Density-matrix conditions for an eight-site piece of the triangular lattice in the Hubbard model

The sites, with one orbital each, lie on a triangular grid:

 1   2   3
   4   5   6
 7   8

The 13 nearest-neighbour bonds are 1–2–3, 4–5–6, 7–8, 1–4, 2–4, 2–5, 3–5, 3–6, 4–7, 4–8 and 5–8. The Hamiltonian is H = −t Σ hᵢⱼ + U Σ nᵢ↑nᵢ↓, where hᵢⱼ = Σσ (c†ᵢσ cⱼσ + h.c.) hops along a bond. Here t = 1 and U = 3, so energies are in units of t.

We bound E₀, the lowest energy of this finite lattice model with 10 electrons and any spin, by minimizing ⟨H⟩ under conditions that every two-electron density matrix obeys. The dual solutions are verified in interval arithmetic.

Bounds are rounded outwards (lower ones down, upper ones up). Gaps, gains and their percentages come from the printed numbers.

The one-electron levels are −3.608, −1.618, −0.960, 0.505, 0.618, 1.289, 1.773 and 2, so 10 free electrons close a shell below a gap of 0.671. The best determinant found, which breaks spin symmetry with |n↑ − n↓| up to 0.56, gives E₀ ≤ −0.726 and a Lanczos vector of spin 0 over 3136 determinants gives E₀ ≤ −1.456, a correlation energy of 0.730.

Averaged over spin rotations, the one- and two-electron density matrices have 1108 distinct entries, which fix ⟨H⟩ and are tied by ⟨Σnᵢ⟩ = 10 and ⟨c†c(Σnᵢ − 10)⟩ = 0. Condition D asks for ⟨A†A⟩ ≥ 0 for every combination A of products cc, which gives blocks of 36 singlet and 28 triplet pairs. Alone, it lets all 45 electron pairs take the ground state of two electrons with the one-body terms divided by 9. That energy is at least −0.6903 for a singlet and −0.5807 for a triplet, so E₀ ≥ 45×(−0.6903) = −31.0635. This puts 8.94 electrons in one orbital.

Q does the same for c†c†, and G for c†c less a constant, with 64 charge and 64 spin operators. T1 and T2 ask for ⟨A†A + AA†⟩ ≥ 0 with A made of ccc or of c†cc, in which three-electron terms cancel. Here their terms lie on at most two sites or on one of the 23 connected triples.

conditions | largest block | seconds | E₀ ≥ | gap/correlation energy
DQ | 36 | 0.7 | −2.420 | 132%
DG | 64 | 1.1 | −2.281 | 113%
DQG | 64 | 1.6 | −1.734 | 38%
DQG + T1 | 102 | 2.5 | −1.690 | 32%
DQG + T2 terms within a bond | 86 | 1.9 | −1.734 | 38%
DQG + T2 terms on any two sites | 176 | 2.7 | −1.717 | 36%
DQG + T1 + T2 | 314 | 12 | −1.600 | 20%

The optima found violate the missing conditions by these lowest eigenvalues, for A with a unit vector of coefficients over distinct products of spin orbitals.

optimum | Q (singlet, triplet) | G (charge, spin) | T1 (spin ½, 3/2) | T2 (spin ½, 3/2)
D | −3.7, −3.7 | −7.4, −36 | −3.8, −3.7 | −31, −31
DQ | imposed | −0.19, −0.26 | −0.075, −0.035 | −0.27, −0.24
DG | −0.13, −0.031 | imposed | −0.072, ≥ 0 | −0.12, −0.039
DQG | imposed | imposed | −0.023, ≥ 0 | −0.039, −0.014
DQG + T1 | imposed | imposed | imposed | −0.024, −0.012

A most violated T2 operator at the DQG optimum has 3%, 66% and 31% of its weight on one, two and three sites. Of the 0.134 that T1 and T2 gain together, T1 alone brings 33% and T2 within bonds 0%. Taking one block out of DQG lowers its unrounded bound by 0.396 for Q's singlets, 0.162 for G's spin block, 0.061 for D's singlets, 0.043 for Q's triplets and 0.028 for G's charge block, and by under 0.001 for D's triplets. Some of the uncertified optimal moments compare with the trial state's as follows.

moment | DQ | DQG | all five | trial state
⟨n₁⟩ | 1.211 | 1.237 | 1.231 | 1.199
⟨n₂⟩ | 1.256 | 1.244 | 1.249 | 1.270
⟨n₃⟩ | 1.270 | 1.257 | 1.261 | 1.280
⟨n₄⟩ | 1.069 | 1.103 | 1.081 | 1.027
⟨n₅⟩ | 1.220 | 1.214 | 1.208 | 1.208
⟨n₁↑n₁↓⟩ | 0.229 | 0.261 | 0.266 | 0.253
⟨n₂↑n₂↓⟩ | 0.275 | 0.292 | 0.302 | 0.322
⟨n₃↑n₃↓⟩ | 0.289 | 0.296 | 0.307 | 0.334
⟨n₄↑n₄↓⟩ | 0.146 | 0.212 | 0.209 | 0.196
⟨n₅↑n₅↓⟩ | 0.253 | 0.275 | 0.278 | 0.286
⟨h₁₂⟩ | 0.503 | 0.607 | 0.569 | 0.452
⟨h₁₄⟩ | 1.184 | 0.967 | 1.021 | 1.232
⟨h₂₃⟩ | 1.081 | 0.968 | 0.980 | 1.038
⟨h₂₄⟩ | 0.394 | 0.480 | 0.485 | 0.418
⟨h₂₅⟩ | 0.481 | 0.482 | 0.494 | 0.489
⟨S₁·S₂⟩ | −0.049 | −0.041 | −0.024 | 0.006
⟨S₁·S₄⟩ | −0.436 | −0.189 | −0.206 | −0.289
⟨S₂·S₃⟩ | −0.331 | −0.182 | −0.190 | −0.207
⟨S₂·S₄⟩ | −0.031 | −0.021 | −0.024 | −0.020
natural occupation 4 | 1.864 | 1.707 | 1.720 | 1.811
natural occupation 5 | 1.820 | 1.605 | 1.631 | 1.788
natural occupation 6 | 0.255 | 0.530 | 0.465 | 0.234
natural occupation 7 | 0.129 | 0.181 | 0.185 | 0.156

As the electron number N varies, the first three rungs give these lower bounds.

N | best determinant | trial spin | E₀ ≤ | DQ | DG | DQG | last gap/correlation energy
6 | −8.977 | 0 | −9.780 | −10.822 | −9.961 | −9.929 | 19%
7 | −7.597 | 1/2 | −8.369 | −9.860 | −8.845 | −8.802 | 56%
8 | −5.898 | 0 | −6.602 | −8.112 | −7.208 | −7.108 | 72%
9 | −3.449 | 1/2 | −4.120 | −5.505 | −4.988 | −4.635 | 77%
10 | −0.726 | 0 | −1.456 | −2.420 | −2.281 | −1.734 | 38%
11 | 2.165 | 1/2 | 1.742 | 1.157 | 0.888 | 1.619 | 29%
12 | 5.961 | 0 | 5.583 | 5.230 | 4.563 | 5.523 | 16%